Weighted Anderson clusters for a spin-(½, 1) Heisenberg strip with two sites and two triangles per cell

Each cell n ∈ ℤ has spins aₙ and bₙ of lengths ½ and 1 (ħ = 1), and

H = Σₙ [aₙ·bₙ + aₙ·aₙ₊₁ + aₙ·bₙ₊₁ + bₙ·aₙ₊₁].

Bound the ground-state energy per cell, e, by sharing each coupling among its copies in a finite cluster, equally and then optimally.

Gaps come from the printed, rounded bounds.

If the translates of K add up to H, then e is at least K's lowest level. All bounds are verified and rounded outwards. On the consecutive sites a₁, b₁, a₂, b₂ (written a₁…b₂), equal shares give

K = (1/2) (a₁·b₁ + a₂·b₂) + a₁·a₂ + a₁·b₂ + b₁·a₂.

For total spin 1, with a₁ + b₁ and a₁ + b₁ + a₂ of lengths (½, 0), (½, 1), (3/2, 1) or (3/2, 2), the matrix is [[−5/4, 5√2/12, −2/3, 0], [5√2/12, −1/3, √2/6, −√10/6], [−2/3, √2/6, −31/24, √5/24], [0, −√10/6, √5/24, −1/8]]. The sectors of K begin at −1.75 for total spin 0 (2 multiplets), −(7 + √105)/8 ≈ −2.156 for 1 (4), −0.819 for 2 (3) and 1.75 for 3 (1). So e ≥ −2.156.

On b₁…b₃, equal shares give

K = (1/2) (a₂·b₂ + a₃·b₃ + b₁·a₂ + b₂·a₃) + a₂·a₃ + a₂·b₃.

The sectors of K begin at −1.5 for total spin 0 (4 multiplets), −1.673 for 1 (9), −1.894 for 2 (8), −1.165 for 3 (4) and 1.75 for 4 (1). So e ≥ −1.894.

The lowest multiplet has ⟨a₂·b₂⟩ = −0.46 and ⟨a₃·b₃⟩ = −0.60; ⟨b₁·a₂⟩ = −0.57 and ⟨b₂·a₃⟩ = −0.86. To first order, moving part of a positive coupling to a copy with a higher mean raises the level. Optimizing and rounding gives

K = 0.8 a₂·b₂ + 0.2 a₃·b₃ + a₂·a₃ + a₂·b₃ + 0.8 b₁·a₂ + 0.2 b₂·a₃.

For total spin 3, with b₁ + a₂, b₁ + a₂ + b₂ and b₁ + a₂ + b₂ + a₃ of lengths (½, 3/2, 2), (3/2, 3/2, 2), (3/2, 5/2, 2) or (3/2, 5/2, 3), the matrix is [[−59/60, 7√5/15, 4√5/15, 2/3], [7√5/15, 247/300, −11/75, −2√5/15], [4√5/15, −11/75, 71/100, 0], [2/3, −2√5/15, 0, 19/20]]. The sectors of K begin at −1.05 for total spin 0, −1.407 for 1, −1.794 for 2, −1.7995 for 3 and 1.75 for 4. So e ≥ −1.800. This cluster's −1.794 in the table below uses the shares before rounding.

Matrix-product states of bond dimension χ give e ≤ −1.582 (χ = 2), −1.727 (χ = 4) and −1.729 (χ = 8 to 48). For 10 of the 14 clusters tried, picked by their results, the table has the lower bound with equal shares, that level's total spin, and the bound with optimized shares. A gap is the distance to −1.729 as a fraction of |e| ≈ 1.729.

cluster | spins | states | equal shares | total spin | gap | optimized | gap | time
a₁…b₂ | 4 | 36 | −2.156 | 1 | 25% | −2.156 | 25% | 0.01 s
b₁…b₃ | 5 | 108 | −1.894 | 2 | 9.5% | −1.794 | 3.8% | 0.02 s
a₁…b₃ | 6 | 216 | −1.915 | 3/2 | 11% | −1.772 | 2.5% | 0.04 s
b₁…b₄ | 7 | 648 | −1.827 | 5/2 | 5.7% | −1.770 | 2.4% | 0.1 s
a₁…b₄ | 8 | 1296 | −1.850 | 2 | 7.0% | −1.759 | 1.7% | 0.2 s
a₁…a₅ | 9 | 2592 | −1.882 | 3/2 | 8.8% | −1.759 | 1.7% | 0.5 s
b₁…b₅ | 9 | 3888 | −1.801 | 3 | 4.2% | −1.754 | 1.4% | 0.7 s
a₁…b₅ | 10 | 7776 | −1.820 | 5/2 | 5.3% | −1.748 | 1.1% | 1 s
b₁…a₆ | 10 | 7776 | −1.826 | 5/2 | 5.6% | −1.753 | 1.4% | 1 s
a₁…a₆ | 11 | 15552 | −1.848 | 2 | 6.9% | −1.747 | 1.0% | 4 s

So −1.747 ≤ e ≤ −1.729. The lower bound comes from the row a₁…a₆, by a separate certificate that is not printed. Optimized, b₁…b₃ already beats the −1.801 of nine spins with equal shares. The cluster b₁…a₆, which cuts a₁·b₁, a₁·a₂, a₀·b₁, a₁·b₂ on the left and a₆·b₆, a₆·a₇, a₅·b₆, a₆·b₇ on the right, leaves an optimized gap of 0.024, which is 1.3 times the 0.019 of a₁…b₅, which cuts a₀·a₁, a₀·b₁, b₀·a₁ on the left and a₅·a₆, a₅·b₆, b₅·a₆ on the right. On a₁…a₅ optimizing gains 0.123. With the rest kept equal, reweighting aₙ·bₙ alone recovers 4% of the unrounded gain; aₙ·aₙ₊₁ alone, 5%; aₙ·bₙ₊₁ alone, 2%; bₙ·aₙ₊₁ alone, 35% (separate gains need not add up).

On a₁…a₆, the rounded shares below, listed from left to right, prove e ≥ −1.752. This cluster's −1.747 in the table above uses the shares before rounding. At the optimum, some state of the lowest level gives all copies of a term one mean. The means are uncertified.

term | copies' means at equal shares | new shares | common mean at the optimum | trial state
aₙ·bₙ | −0.70, −0.57, −0.58, −0.54, −0.56 | 0.04, 0.29, 0.31, 0.31, 0.05 | −0.619 | −0.631
aₙ·aₙ₊₁ | 0.21, 0.19, 0.18, 0.22, 0.18 | 0.27, 0.22, 0.22, 0.28, 0.01 | 0.202 | 0.203
aₙ·bₙ₊₁ | −0.78, −0.71, −0.71, −0.70 | 0.07, 0.33, 0.3, 0.3 | −0.667 | −0.651
bₙ·aₙ₊₁ | −0.65, −0.59, −0.59, −0.83, −0.96 | 0.27, 0.3, 0.34, 0.08, 0.01 | −0.663 | −0.651

Periodic rings have the uncertified energies per cell −1.7508 for 4 cells (below [−1.747, −1.729]), −1.7332 for 5 (inside) and −1.7323 for 6 (inside).

With coupling J on bₙ·aₙ₊₁, the cluster b₁…b₃ has these rounded best shares. The upper bounds use χ ≤ 16.

J | equal-share bound | shares of aₙ·bₙ | bₙ·aₙ₊₁ | e ≥ | e ≤
0.25 | −1.460 | 0.7, 0.3 | 0.14, 0.11 | −1.401 | −1.356
0.5 | −1.575 | 0.7, 0.3 | 0.35, 0.15 | −1.509 | −1.452
1.5 | −2.276 | 0.8, 0.2 | 1.3, 0.2 | −2.165 | −2.091
2 | −2.693 | 0.88, 0.12 | 1.78, 0.22 | −2.575 | −2.503